19 spin-polarized electrons on Haldane's sphere at 2l = 36 with V₁ and V₃ repulsion

N = 19 spin-polarized electrons share the 37 orbitals of one Landau level on a sphere, a finite shell with l = 18. That is the value 2l = 2 N − 2 of the composite-fermion liquid ν = 1/2 state. With n_m the number of pairs of angular momentum 2l − m (m odd), and Haldane's pseudopotentials V_m as coefficients,
H = n₁ + 0.1 n₃.
Bound the ground-state energy E.

Bounds are rounded outwards (lower ones down, upper ones up), and the certificate's constant down. Gaps come from the printed numbers, and the shares of the excess are rounded to sum to 100%.

The 18 numbers n_m ≥ 0 sum to 171. Spread evenly over the pair states they give 19.95, the mean energy of all 1.8×10¹⁰ states. The occupations 1000011111100000001111111100000011110 of the L_z orbitals give E ≤ 14.15. An unrestricted determinant (0.4 s) gives E ≤ 13.42. Gaps to the best upper bound are given as shares of the 6.53 gained below that mean.

Minimizing ⟨H⟩ over mean n_m, under conditions that every state obeys, bounds E from below. The rank-k density multipole has the square G_k = 19 + 2 Σ R_k(m) n_m ≥ 0, where the 6j symbol in R_k(m) = 37(−1)^m{18 18 36−m; 18 18 k} makes it a polynomial in x = (36 − m)(37 − m)/684 − 1: R₁ = x, R₂ = (684 x² + x − 228)/455. The 18 holes form h_m = n_m − (1/37) w_m ≥ 0 pairs in a channel of w_m states, so n₁ ≥ 71/37, n₃ ≥ 67/37, n₅ ≥ 63/37 and so on.
The G_k with k ≤ 2 leave the bound at the trivial 0.
With G₁, …, G₃ alone, the minimum 0.92 has n₃ ≈ 9.24, n₅ ≈ 78.36, n₁₉ ≈ 35.56 and n₂₁ ≈ 47.84, where R₃ ≈ −0.302, −0.450, 0.409, 0.293 and G₁ = G₂ = G₃ = 0. Dually, with rounded multipliers, every V_m ≥ 0.0302 + 0.1421 R₁ + 0.1696 R₂ + 0.1357 R₃, and Σ R_k n_m ≥ −9.5, so E ≥ 171·0.0302 − 9.5·0.4474 ≥ 0.91.
With G₁, …, G₄ alone, the minimum 3.53 has n₃ ≈ 35.34, n₅ ≈ 35.27, n₁₅ ≈ 53.66, n₁₇ ≈ 28.94 and n₃₅ ≈ 17.79, where R₄ ≈ −0.435, −0.218, 0.035, −0.191, 0.971 and G₁ = G₂ = G₃ = G₄ = 0. Dually, again with rounded multipliers, every V_m ≥ 0.0529 + 0.1592 R₁ + 0.1963 R₂ + 0.1585 R₃ + 0.0688 R₄, so E ≥ 171·0.0529 − 9.5·0.5828 ≥ 3.50.
With G₁, …, G₅ alone, the minimum 4.83 has n₃ ≈ 48.30, n₅ ≈ 7.15, n₁₁ ≈ 34.67, n₁₃ ≈ 38.05, n₂₅ ≈ 42.39 and n₂₇ ≈ 0.433, where R₅ ≈ −0.279, 0.176, −0.081, −0.298, 0.396, 0.220 and G₁ = G₂ = G₃ = G₄ = G₅ = 0.
With G₁, …, G₆ alone, the minimum 5.66 has n₁ ≈ 0.785, n₃ ≈ 48.75, n₉ ≈ 15.32, n₁₁ ≈ 49.42, n₂₁ ≈ 40.41, n₂₃ ≈ 7.44 and n₃₅ ≈ 8.87, where R₆ ≈ −0.426, 0.018, −0.231, −0.307, 0.049, −0.227, 0.939 and G₁ = G₂ = G₃ = G₄ = G₅ = G₆ = 0.
Each row gives the bound, and the multipole that its minimum violates most, both from unrounded n_m.
conditions | E ≥ | gap | worst multipole | time
G_k, k ≤ 2 | 0.00 | 206% | G₃ = −152 | <1 ms
G_k, k ≤ 3 | 0.92 | 191% | G₄ = −90 | <1 ms
G_k, k ≤ 4 | 3.53 | 151% | G₅ = −71 | 1 ms
G_k, k ≤ 5 | 4.83 | 132% | G₆ = −39 | 2 ms
G_k, k ≤ 6 | 5.66 | 119% | G₁₅ = −39 | 2 ms
G_k, k ≤ 8 | 5.66 | 119% | G₁₅ = −39 | 3 ms
G_k, k ≤ 10 | 5.66 | 119% | G₁₅ = −39 | 3 ms
G_k, k ≤ 12 | 5.66 | 119% | G₁₅ = −39 | 10 ms
G_k, k ≤ 16 | 6.61 | 104% | G₁₇ = −15 | 20 ms
G_k, k ≤ 20 | 6.76 | 102% | G₂₆ = −4.4 | 30 ms
G_k, k ≤ 28 | 6.77 | 102% | G₂₉ = −0.34 | 50 ms
G_k, k ≤ 36 | 6.77 | 102% | all ≥ 0 | 70 ms
all G_k, holes | 6.78 | 102% | all ≥ 0 | 0.1 s

A rounded certificate for the full linear program subtracts
0.2513 G₁ + 0.3109 G₂ + 0.2721 G₃ + 0.1774 G₄ + 0.0787 G₅ + 0.0164 G₆ + 0.0004 G₁₁ + 0.0161 G₁₂ + 0.0448 G₁₃ + 0.0654 G₁₄ + 0.0667 G₁₅ + 0.0503 G₁₆ + 0.0198 G₁₇ + 0.0043 G₂₆ + 0.0117 h₁₉ + 0.0036 h₃₁ + 0.0014 h₃₅
from H, leaving the constant −26.10515 and pair energies ≥ 0.19222. So E ≥ 171·0.19222 − 26.10515 ≥ 6.76. The best trial state's excess of 6.66 over that sits, by unrounded values, in G₃ (19%), G₄ (19%), G₂ (13%), G₅ (11%), G₁₄ (7%) and G₁₅ (7%), with the other 24% in smaller terms. The unrounded certificate, which isn't printed, proves the stronger 6.78.

For cubic O, O†O + OO† has no three-body part, so it constrains the n_m too. Its positivity for O = a†a†a† (T1: 49 blocks up to 6×6, 80 ms) gives 8.75 (gap 72%). Adding O = a†a†a (T2: 53 blocks up to 18×18, 0.3 s) gives 10.23 (gap 49%). In all, 10.23 ≤ E ≤ 13.42, with the lower bound from the run with T2, whose own certificate isn't printed.

The mean n_m for m ≤ 19 at each optimum, and the structure factor from all the unrounded n_m (uncertified):
m | x | spread evenly | linear program | + T1, T2 | best trial
1 | 0.84 | 18.23 | 2.87 | 7.49 | 11.23
3 | 0.64 | 17.20 | 39.16 | 27.48 | 21.84
5 | 0.45 | 16.18 | 11.58 | 16.89 | 17.74
7 | 0.27 | 15.15 | 2.87 | 10.53 | 12.44
9 | 0.11 | 14.12 | 17.58 | 12.44 | 12.82
11 | −0.05 | 13.09 | 14.19 | 15.92 | 14.73
13 | −0.19 | 12.07 | 23.08 | 14.87 | 14.57
15 | −0.32 | 11.04 | 8.36 | 12.35 | 12.25
17 | −0.44 | 10.01 | 10.87 | 9.14 | 9.42
19 | −0.55 | 8.99 | 0.95 | 7.50 | 7.65
G_k/19 for k = 1, …, 12, linear program: 0, 0, 0, 0, 0, 0, 2.84, 2.39, 1.09, 1.20, 0, 0.
+ T1, T2: 0.00, 0.04, 0.09, 0.18, 0.32, 0.67, 1.85, 1.35, 0.94, 0.70, 0.53, 0.40.
Best trial: 0.05, 0.14, 0.25, 0.37, 0.48, 0.60, 1.42, 0.90, 0.69, 0.64, 0.57, 0.51.

Adding ⟨H⟩ ≤ 13.42 and extremizing each quantity proves that every ground state has 7.45 ≤ ⟨n₁⟩ ≤ 11.98, 14.42 ≤ ⟨n₃⟩ ≤ 28.92, 2.51 ≤ ⟨G₇⟩ ≤ 45.35 and G₁ ≤ 14.0. As L(L + 1) = 342 G₁, its angular momentum is L ≤ 68, out of a possible 171.